Extended Bose–Hubbard model on the square–octagon lattice at fixed chemical potential: moment bootstrap

Each site of the infinite square–octagon lattice (the 4.8.8 tiling, whose squares are joined by link bonds) holds any number of bosons, n = b†b. A site has 2 square bonds and 1 link bond.
H = −Σ_square (b_i†b_j + h.c.) − ¼ Σ_link (b_i†b_j + h.c.) + Σ_square n_i n_j + ¼ Σ_link n_i n_j + 2 Σ n_i(n_i − 1) − (9/2) Σ n_i.
Bound e, the lowest energy per site over all particle numbers.

Bounds and proved ranges are rounded outwards (lower ends down, upper ends up). Gaps come from the rounded bounds.

For a first lower bound, dropping (b_i − b_j)†(b_i − b_j) ≥ 0 and n_i n_j ≥ 0 from every bond leaves 2n(n − 1) − (27/4)n on each site. For n = 0, 1, 2, … this convex function starts 0, −27/4, −19/2, −33/4, −3, so e ≥ −19/2.

Trial states give the upper bounds −4.555 from a mean-field product with ⟨n⟩ = 1.27 and |⟨b⟩| = 1.02; −4.848 from a product of clusters of 4 sites.

The bootstrap works with the moments of a large periodic lattice's ground state, which stays a ground state when averaged over the space group, complex conjugation and the global phase. Let 1 be a neighbour of site 0 across a square bond and 2 be a neighbour across a link bond, and average over the choices. Then
e = −(9/2)⟨n⟩ + 2⟨b†²b²⟩ − 2⟨b₀†b₁⟩ − ¼⟨b₀†b₂⟩ + ⟨n₀n₁⟩ + (1/8)⟨n₀n₂⟩.
Minimizing this under constraints that the ground state obeys gives a lower bound. For any operators O, the matrix ⟨O†O′⟩ is positive (positivity), and ⟨[H, O]⟩ = 0 (stationarity). As no O can lower the energy, the matrix G(O, O′) = ½⟨O†[H, O′] + O′†[H, O]⟩ is positive too (stability). For example,
G(b, b) = (9/2)⟨n⟩ − 4⟨b†²b²⟩ + 2⟨b₀†b₁⟩ + ¼⟨b₀†b₂⟩ − 2⟨n₀n₁⟩ − ¼⟨n₀n₂⟩
G(b†, b†) = −9/2 + (23/4)⟨n⟩ + 4⟨b†²b²⟩ − 2⟨b₀†b₁⟩ − ¼⟨b₀†b₂⟩ + 2⟨n₀n₁⟩ + ¼⟨n₀n₂⟩
G(n, n) = 2⟨b₀†b₁⟩ + ¼⟨b₀†b₂⟩
G(b², b²) = 5⟨b†²b²⟩ − 8⟨b†³b³⟩ + 4⟨b₀†²b₀b₁⟩ + ½⟨b₀†²b₀b₂⟩ − 4⟨b₀†²b₁†b₀²b₁⟩ − ½⟨b₀†²b₂†b₀²b₂⟩
G(b†b², b†b²) = ½⟨b†²b²⟩ − (15/2)⟨b†³b³⟩ − 4⟨b†⁴b⁴⟩ + 4⟨b₀†²b₀b₁⟩ + ½⟨b₀†²b₀b₂⟩ − 2⟨b₀†²b₁†b₀²b₁⟩ − ¼⟨b₀†²b₂†b₀²b₂⟩ + 2⟨b₀†³b₀²b₁⟩ + ¼⟨b₀†³b₀²b₂⟩ − 2⟨b₀†³b₁†b₀³b₁⟩ − ¼⟨b₀†³b₂†b₀³b₂⟩
G(b†², b†²) = −10 + 37⟨n⟩ + 43⟨b†²b²⟩ + 8⟨b†³b³⟩ − 8⟨b₀†b₁⟩ − ⟨b₀†b₂⟩ + 16⟨n₀n₁⟩ + 2⟨n₀n₂⟩ − 4⟨b₀†²b₀b₁⟩ − ½⟨b₀†²b₀b₂⟩ + 4⟨b₀†²b₁†b₀²b₁⟩ + ½⟨b₀†²b₂†b₀²b₂⟩
G(b, b†b²) = ½⟨b†²b²⟩ − 4⟨b†³b³⟩ + 2⟨b₀†²b₀b₁⟩ + ¼⟨b₀†²b₀b₂⟩ − 2⟨b₀†²b₁†b₀²b₁⟩ − ¼⟨b₀†²b₂†b₀²b₂⟩

The first rung is positivity for the operators 1, b₀², b₀³, and b, b† and n on site 0 and its 3 neighbours. Later rungs add stationarity and stability, which grow with the moments in use, and these groups of operators with their adjoints (not counting any that the first rung has):
hops (6 operators): b_i†b_j, n_j on bonds at site 0
far (48 operators): b within four steps
two-step (16 operators): b_i†b_k for two-step paths that contain site 0
cubics (32 operators): b_i, n_i b_i, n_i b_j, b_i†b_j² on the hops' bonds
pairs (13 operators): b_i², b_i b_j there
quartics (19 operators): b_i†²b_i², b_i†²b_i b_j, n_i n_j there
integers: ⟨O†(n₀ − m)(n₀ − m − 1)O′⟩ is positive, for m = 0…3 and O of degree 2 or less
Each dual certificate is checked in interval arithmetic. Its residual is controlled by a priori bounds ⟨b†ᵏbᵏ⟩ ≤ 2.7, 4.6, 6.1, 6.2, … for k = 1, 2, …, which follow from G(bᵏ, bᵏ) ≥ 0.

Each row keeps the earlier constraints. Where there was a choice, the first column shows the gap that each candidate would leave, and the best was taken. Gaps to −4.848 are relative to the size of the best trial state's hopping energy, which is 2.51.
gap if added | added | moments | largest matrix | e ≥ | gap | seconds (other candidates excluded)
– | first rung | 11 | 5 | −6.126 | 51% | 0.02
– | stationarity and stability | 30 | 5 | −6.126 | 51% | 0.04
hops 13%, far 51%, two-step 28%, cubics 26%, pairs 51%, quartics 43%, integers 43% | hops | 100 | 11 | −5.178 | 13% | 0.05
far 13%, two-step 9.2%, cubics 9.5%, pairs 10%, quartics 8.9%, integers 13% | quartics | 214 | 30 | −5.072 | 8.9% | 0.1
far 8.9%, two-step 5.9%, cubics 8.2%, pairs 8.8%, integers 8.8% | two-step | 275 | 46 | −4.995 | 5.9% | 0.2
far 5.7%, cubics 5.1%, pairs 5.5%, integers 5.8% | cubics | 585 | 46 | −4.975 | 5.1% | 0.6
far 3.8%, pairs 5.0%, integers 5.0% | far | 1777 | 46 | −4.943 | 3.8% | 8
pairs 3.8%, integers 3.8% | integers | 1783 | 46 | −4.943 | 3.8% | 7
– | pairs | 1783 | 46 | −4.942 | 3.7% | 9
The last rung has 168 stationarity equations. Its gap is 6.5% without stability, 5.7% without hops, 5.3% without cubics, 4.9% without far, 4.9% without quartics, 4.9% without two-step, 3.9% without stationarity, 3.8% without integers and 3.8% without pairs.

Some optimal moments of the first and last rungs follow. They are uncertified, and quantities at an optimum use their unrounded values. Extremizing a moment on the last rung, with the energy held below the best trial state's, proves a range for it. A dash marks a first-rung moment that isn't in e, or a range that wasn't calculated.
moment | first rung | last rung | proved range
⟨n⟩ | 1.40 | 1.30 | 1.17 to 1.42
⟨b†²b²⟩ | 0.56 | 0.88 | 0.63 to 1.14
⟨b₀†b₁⟩ | 1.40 | 1.16 | 0.99 to 1.28
⟨b₀†b₂⟩ | 1.400 | 0.911 | –
⟨n₀n₁⟩ | 1.960 | 1.490 | –
⟨b†³b³⟩ | – | 0.255 | –
At the last optimum, G(b, b†b²)² ≤ G(b, b) G(b†b², b†b²) reads 0.101² ≤ 1.49 × 1.63. The density is strictly between 1 and 2, which excludes a Mott insulator of integer filling. In all, −4.942 ≤ e ≤ −4.848. Fitted to the last rung's moments, the operator A ≈ b₀ + 0.6n₀b₀ − 0.89 Σ_square b_j − 0.2 Σ_link b_j + 0.14n₀ Σ_square b_j − 0.016n₀ Σ_link b_j + 0.07 Σ_square n_j b_j + 0.0013 Σ_link n_j b_j has ⟨A†A⟩ = 0.017 before rounding, against 1.3 for its first term alone, so its square is a nearly tight constraint.

With stationarity, stability, hops, quartics and two-step added, at other chemical potentials:
coefficient of Σ n | e ≥ | trial state's e | ⟨n⟩
−5/2 | −2.72 | −2.58 | 0.76 to 1.12
−7/2 | −3.78 | −3.63 | 0.92 to 1.29
−11/2 | −6.39 | −6.22 | 1.25 to 1.61
−13/2 | −7.94 | −7.76 | 1.42 to 1.78